A spin-6 Bose gas with collision energies 0, 8, 6, 5, 4, 8, 5: bounds for all particle numbers

N bosons of spin f = 6 share one spatial mode, so each has 13 states. With n_F the number of pairs of total spin F = 0, 2, 4, 6, 8, 10, 12,
H = 8 n₂ + 6 n₄ + 5 n₆ + 4 n₈ + 8 n₁₀ + 5 n₁₂.
Bound the ground-state energy E_N for every N, and the energy per pair e = lim 2E_N/N².

Bounds are rounded outwards (lower ones down, upper ones up), and the certificate's constant and x_F terms down. Gaps and percentages come from the printed numbers.

The energy per pair is linear in the fractions x_F of pairs with each F, and any condensate bounds it from above. In one Zeeman state the x_F are squared Clebsch–Gordan coefficients, and the energies are about 5 for |6⟩, 6.435 for |5⟩, 5.417 for |4⟩, 5.419 for |3⟩, 5.589 for |2⟩, 5.926 for |1⟩ and 5.377 for |0⟩. The lowest has x = (0, 0, 0, 0, 0, 0, 1). Among all superpositions of two Zeeman states, the following have the two lowest interior minima. The state √p |6⟩ + √(1 − p) |−2⟩ has at most 5 p² + 5.5889 (1 − p)² + 9.6657 p(1 − p), which is at most 4.970 at p = 0.819. The state √p |4⟩ + √(1 − p) |−4⟩ has at most 5.4169 p² + 5.4169 (1 − p)² + 9.0502 p(1 − p), which is at most 4.971 at p = 1/2. Varying all 13 amplitudes gives e ≤ 4.963, with x ≈ (0.077, 0, 0.136, 0.002, 0.383, 0.198, 0.204).

For k = 1, …, 12, the rank-k multipole's square, N + 2 Σ R_k(F) n_F with the 6j symbol R_k(F) = 13{6 6 F; 6 6 k}, isn't negative. So G_k = Σ R_k(F) x_F ≥ −1/(N − 1), which tends to 0. Minimizing over the x_F under such conditions bounds e from below. Start from e ≥ 0 at x₀ = 1, and each time impose the violated one that gains most. Only the closest runners-up are named, and bounds come from the unrounded minima.
1. G₅ = (−5236 x₀ − 578 x₂ + 2320 x₄ − 903 x₆ − 930 x₈ + 1749 x₁₀ + 484 x₁₂)/5236 is −1 there. Imposing G₅ ≥ 0 gives e ≥ 4.157, at x₀ ≈ 0.307 and x₄ ≈ 0.693. In its place, G₁₁ (which was −1.0) would give 3.895, G₇ (which was −1.0) would give 3.716 and G₃ (which was −1.0) would give 3.366.
2. G₇ = (−106590 x₀ + 36822 x₂ − 6935 x₄ − 8145 x₆ + 8145 x₈ + 29425 x₁₀ + 1089 x₁₂)/106590 is −0.352 there. Imposing G₇ ≥ 0 gives e ≥ 4.533, at x₀ ≈ 0.028, x₄ ≈ 0.324 and x₈ ≈ 0.648. In its place, G₉ (which was −0.55) would give 4.499, G₁ (which was −0.84) would give 4.385 and G₃ (which was −0.26) would give 4.363.
3. G₆ = (14212 x₀ − 1938 x₂ − 3800 x₄ + 5253 x₆ − 4710 x₈ + 5797 x₁₀ + 484 x₁₂)/14212 is −0.273 there. Imposing G₆ ≥ 0 gives e ≥ 4.709, at x₀ ≈ 0.017, x₆ ≈ 0.070, x₈ ≈ 0.203 and x₁₂ ≈ 0.710. In its place, G₁ (which was −0.37) would give 4.572.
All 12 now hold. As Σ x_F = 1,
8 x₂ + 6 x₄ + 5 x₆ + 4 x₈ + 8 x₁₀ + 5 x₁₂ ≥ 4.7093 + 1.492 G₅ + 5.925 G₇ + 2.707 G₆ + 1.7777 x₂ + 1.7389 x₄ + 0.0525 x₁₀,
so for every N, 4.7093 N(N − 1) − 10.124 N ≤ 2E_N ≤ 4.963 N(N − 1). This certificate is rounded.

Unrounded, the best condensate has, for k ≤ 8, G₁ ≈ 0, G₂ ≈ 0, G₃ ≈ 0, G₄ ≈ 0.20, G₅ ≈ 0, G₆ ≈ 0.0023, G₇ ≈ 0, G₈ ≈ 0.29. With its energy rounded up to 4.963, the excess of 0.2537 over 4.7093 comes from the certificate's terms (multiplier times value in the unrounded state), led by 1.7389·0.136 for x₄ (93%), 0.0525·0.198 for x₁₀ (4%) and 2.707·0.00225 for G₆ (2%). The other 1% is rounding.

Any q of the bosons have at least the q-particle ground energy, so that energy per pair also bounds e. It can be taken for the plain H, or after subtracting the best multiples of the G_k.
q | levels | e ≥, plain | e ≥, with G_k | gap | time
2 | 7 | 0.000 | 4.709 | 34% | 2 ms
3 | 25 | 3.404 | 4.717 | 33% | 0.3 s
4 | 86 | 3.404 | 4.734 | 30% | 0.6 s
6 | 676 | 4.068 | 4.772 | 25% | 2 s
Gaps are shares of 40/7 − 4.963, the gain over the mean pair energy. So 4.772 ≤ e ≤ 4.963, with the lower bound from the row q = 6, whose own certificate isn't printed. With the energy capped at that upper bound, the linear program proves that the optimal condensate has a spin per boson, √(42 G₁), of at most 5.88.

At finite N, the bounds on E_N are:
N | ≥ (same certificate) | ≥ (linear program at this N) | ≤ (diagonalization) | ≤ (condensate)
4 | 8.0 | 18.2 | 20.5 | 29.8
5 | 21.7 | 34.2 | 40.7 | 49.7
6 | 40.2 | 54.8 | 61.1 | 74.5
8 | 91.3 | 109.7 | 121.7 | 139.0
9 | 123.9 | 144.0 | 161.7 | 178.7